Bounds on the spread of a π₁ hole in fumaric acid

Fumaric acid, C₄H₄O₄, has the SMILES OC(=O)/C=C/C(=O)O, whose order numbers its heavy atoms. It is held planar, with these (y, z) in Å and their images under (y, z) → (−y, −z): O1 (−0.95, 2.80), C2 (0.07, 1.91), O3 (1.24, 2.25), C4 (−0.43, 0.51), H on O1 (−0.55, 3.69). The other hydrogens lie on the outer bisectors, with C–H = 1.09 Å. Ĥ is the Coulomb Hamiltonian of 10 π electrons (50 more are frozen) in 8 orbitals: π₁² π₂² π₃² π₄² π₅² of Hartree–Fock (RHF) in cc-pVDZ, and the 3 virtual π combinations closest to the STO-3G space. Its rounded integrals define a finite-basis problem, not the continuum one. Energies are in eV, with totals counted from E(RHF) = −453.312 Eh. The Fock levels are π₁ −17.54 (23% each on O1 and O8), π₂ −17.31 (26% each on O1 and O8), π₃ −13.60 (24% each on O1 and O8), π₄ −13.38 (26% each on O3 and O7), π₅ −11.26 (39% each on C4 and C5), π₆ 3.32 (23% each on C4 and C5), π₇ 7.30 (32% each on C2 and C6) and π₈ 10.12 (27% each on C4 and C5). Percentages are uncertified weights of orbitals on atoms and, below, of vectors in excitations i → a of the RHF determinant (only the largest are listed).

ψ is the lowest of 600 ¹Ag states (in C₂h). An electron is suddenly removed from π₁. Bound the probability F(t) that the ion is left less than t above ψ, from k Lanczos steps on the normalized hole state. Their diagonal and off-diagonal elements a_k and b_k are fixed by its first 2k energy moments (ψ comes from an untimed, verified diagonalization). Bounds are rounded outwards. Widths are taken from the printed bounds; other table entries, intermediate steps and diagnostics use unrounded values.

The π₁ spin orbital has occupation 0.9915, and its hole spreads over 1176 ²Au states with mean a₁ = 17.625, against Koopmans' 17.54. The variance, b₁² = 3.590², is 18% π₃ π₄ → π₆, 13% π₂ π₅ → π₆ and 13% π₄² → π₇. By Cantelli, F(14) ≤ 3.590²/(3.590² + 3.625²) ≈ 0.496 and F(26) ≥ 8.375²/(3.590² + 8.375²) ≈ 0.844.

With a₂ = 29.254 and b₂ = 7.646, the orthonormal polynomials at t = 20 are p₁ = 2.375/3.590 = 0.6616 and p₂ = (−9.254×0.6616 − 3.590)/7.646 = −1.2703. So a line at 20 can hold at most 1/(1 + 0.6616² + 1.2703²) ≈ 0.328. It does so when the Lanczos matrix is extended to 3×3 with the diagonal element 20 − 7.646×0.6616/(−1.2703) ≈ 24.0, which gives the rounded weights 0.6445 at 15.7, 0.3278 at 20 and 0.0277 at 35.2. By the Chebyshev–Markov–Stieltjes inequalities, its weight below t, without and with that line, encloses the true one: F(20) is in [0.644, 0.973]. No gap is needed.

The chain goes on with (a, b) = (34.4, 8.1), (36.9, 15.4), …, and 32 steps take 18 ms. The table bounds F(t), and its last row the most that any cell of a fine partition of the energy axis can hold:
t | k = 1 | k = 2 | k = 4 | k = 8 | k = 16 | k = 32
14 | [0, 0.496] | [0, 0.228] | [0, 0.039] | [0, 0.026] | [0.001, 0.010] | [0.003, 0.004]
16 | [0, 0.831] | [0, 0.767] | [0, 0.695] | [0, 0.592] | [0.002, 0.449] | [0.003, 0.005]
17 | [0, 0.971] | [0.013, 0.952] | [0.334, 0.885] | [0.512, 0.867] | [0.664, 0.853] | [0.802, 0.804]
18 | [0.010, 1] | [0.248, 0.964] | [0.646, 0.896] | [0.752, 0.873] | [0.793, 0.862] | [0.802, 0.846]
19 | [0.127, 1] | [0.495, 0.969] | [0.740, 0.908] | [0.803, 0.881] | [0.820, 0.871] | [0.851, 0.861]
20 | [0.304, 1] | [0.644, 0.973] | [0.781, 0.923] | [0.823, 0.892] | [0.834, 0.880] | [0.856, 0.865]
22 | [0.597, 1] | [0.784, 0.980] | [0.819, 0.960] | [0.841, 0.932] | [0.853, 0.907] | [0.862, 0.885]
26 | [0.844, 1] | [0.878, 0.995] | [0.896, 0.991] | [0.913, 0.988] | [0.937, 0.979] | [0.957, 0.972]
any one line | ≤ 1 | ≤ 0.95 | ≤ 0.87 | ≤ 0.85 | ≤ 0.83 | ≤ 0.80

Diagonalization (uncertified) finds the main lines 0.80 at 16.23 (73% π₁ hole), 0.048 at 18.03 (55% π₄ π₅ → π₆), 0.025 at 23.54 (14% π₃ π₅ → π₇) and 0.027 at 24.94 (12% π₃ π₅ → π₇). The widest interval left, at t = 18, is 0.03 eV from the line at 18.03. By k = 32, at least 20% of the π₁ hole is provably outside its strongest line.

For each hole, the same bounds on F at a window's two ends bound the weight in it:
hole | occupation | a₁ | b₁ | k | heaviest Ritz line | window | weight in it
π₁ | 0.991 | 17.63 | 3.59 | 32 | 0.799 at 16.23 | 14 to 18 | [0.799, 0.843]
π₂ | 0.993 | 17.38 | 3.72 | 32 | 0.824 at 15.98 | 14 to 18 | [0.847, 0.850]
π₃ | 0.985 | 13.91 | 4.17 | 32 | 0.877 at 12.77 | 11 to 15 | [0.901, 0.902]
π₄ | 0.984 | 13.82 | 4.47 | 32 | 0.885 at 12.41 | 10 to 14 | [0.884, 0.886]
π₅ | 0.963 | 11.83 | 3.14 | 32 | 0.914 at 11.10 | 9 to 13 | [0.949, 0.951]